Quantum Max Cut on a graph with 9 vertices and 17 edges

On 9 qubits, hᵢⱼ = (1 − SWAPᵢⱼ)/2 projects on a singlet. Bound the top eigenvalue λ of Σ hᵢⱼ over the 17 edges 1–2, 2–3, 3–4, 3–5, 3–6, 3–7, 3–9, 4–5, 4–8, 4–9, 5–6, 5–8, 6–7, 6–8, 7–8, 7–9, 8–9.

Bounds are rounded outwards (lower ones down, upper ones up). Percentages come from the printed bounds, and the share of λ that the matching achieves is rounded down.

Any state's score bounds λ from below. A maximum cut, {1,3,6,8,9} | {2,4,5,7}, misses 3–6, 3–9, 4–5, 6–8, 8–9, and scores 12/2 as a product state. Singlets on the matching 2–3, 4–9, 5–8, 6–7 leave 1/4 on the other edges, and score 4 + 13/4 = 7.25.

From above, a star of d edges has Σh ≤ (d+1)/2, so the positive parts of 2⟨h⟩ − 1 form a fractional matching. Its dual, yᵢ + yⱼ ≥ 1 with y = 1/2 on every vertex, gives λ ≤ (17 + 4.5)/2 = 10.75.

Squares of Hermitian operators are nonnegative, and expand by h² = h and {hᵢⱼ, hᵢₖ} = (hᵢⱼ + hᵢₖ − hⱼₖ)/2. Images are under the 10 symmetries generated by (5 9)(6 7) and (4 5 6 7 9).
  (3 − 2(h₁₂ + h₂₃))² = 9 − 6(h₁₂ + h₂₃) − 2h₁₃, weight 2
  (3 − 2(h₃₄ + h₃₅ + h₄₅))² = 9 − 6(h₃₄ + h₃₅ + h₄₅), weight 1, 5 images
  (3 − 2(h₄₅ + h₄₈ + h₅₈))² = 9 − 6(h₄₅ + h₄₈ + h₅₈), weight 1, 5 images
The weighted sum is ≥ 0, with constant 2×9 + 5×9 + 5×9 = 108. Dropping non-edges, each coefficient of −h should reach 12:
  1–2: 2×6 = 12
  2–3: 2×6 = 12
  3–4, 3–5, 3–6, 3–7, 3–9: 2×6 = 12
  4–5, 4–9, 5–6, 6–7, 7–9: 2×6 = 12
  4–8, 5–8, 6–8, 7–8, 8–9: 2×6 = 12
So λ ≤ 108/12 = 9.

Diagonalization certifies 8.15314 ≤ λ ≤ 8.15315. Measured from the lower end, the stars are 32% off and these squares 10%. At level k of a hierarchy, a semidefinite program finds the best sum of squares of degree-k polynomials in Paulis or swaps:
  Pauli level 1 (12 moments): λ ≤ 10.8568, 33% off
  swap level 1 (70 moments): λ ≤ 8.4674, 3.9% off
  Pauli level 2 (70 moments, 0.1 s): λ ≤ 8.4674, 3.9% off
  swap level 1 plus products of two edges (165 moments, 0.7 s): λ ≤ 8.15315, <0.001% off

Uncertified ⟨h⟩ at swap level 1 (in brackets, one of several top eigenstates, symmetrized), for one edge of each symmetry class: 0.95 (0.95) on 1–2, 0.47 (0.45) on 2–3, 0.44 (0.49) on 3–4, 0.52 (0.36) on 4–5, 0.45 (0.50) on 4–8. The relaxation puts 12.375 on the 36 pairs within {1…9}, where a total spin ≥ 1/2 allows (9 − 1)(9 + 3)/8 = 12. That constraint alone gives 8.3513, closing 37% of the gap.

Total spin 9/2 scores 0. For each lower total spin S, the top eigenvalue, and its bound from swap level 1 with ⟨hS²⟩ = S(S+1)⟨h⟩ imposed:
  S = 7/2, irrep [8,1], dimension 9 − 1 = 8: x/2 ≈ 3.783, where x⁴ − 16x³ + 81x² − 136x + 45 = 0; bound 3.784
  S = 5/2, irrep [7,2], dimension 36 − 9 = 27: 6.507; bound 6.511
  S = 3/2, irrep [6,3], dimension 84 − 36 = 48: 7.345; bound 7.538
  S = 1/2, irrep [5,4], dimension 126 − 84 = 42: 8.153; bound 8.313
Only S = 1/2 has a bound reaching λ.

By the printed squares alone, the matching achieves 7.25/9 ≥ 80.5% of λ.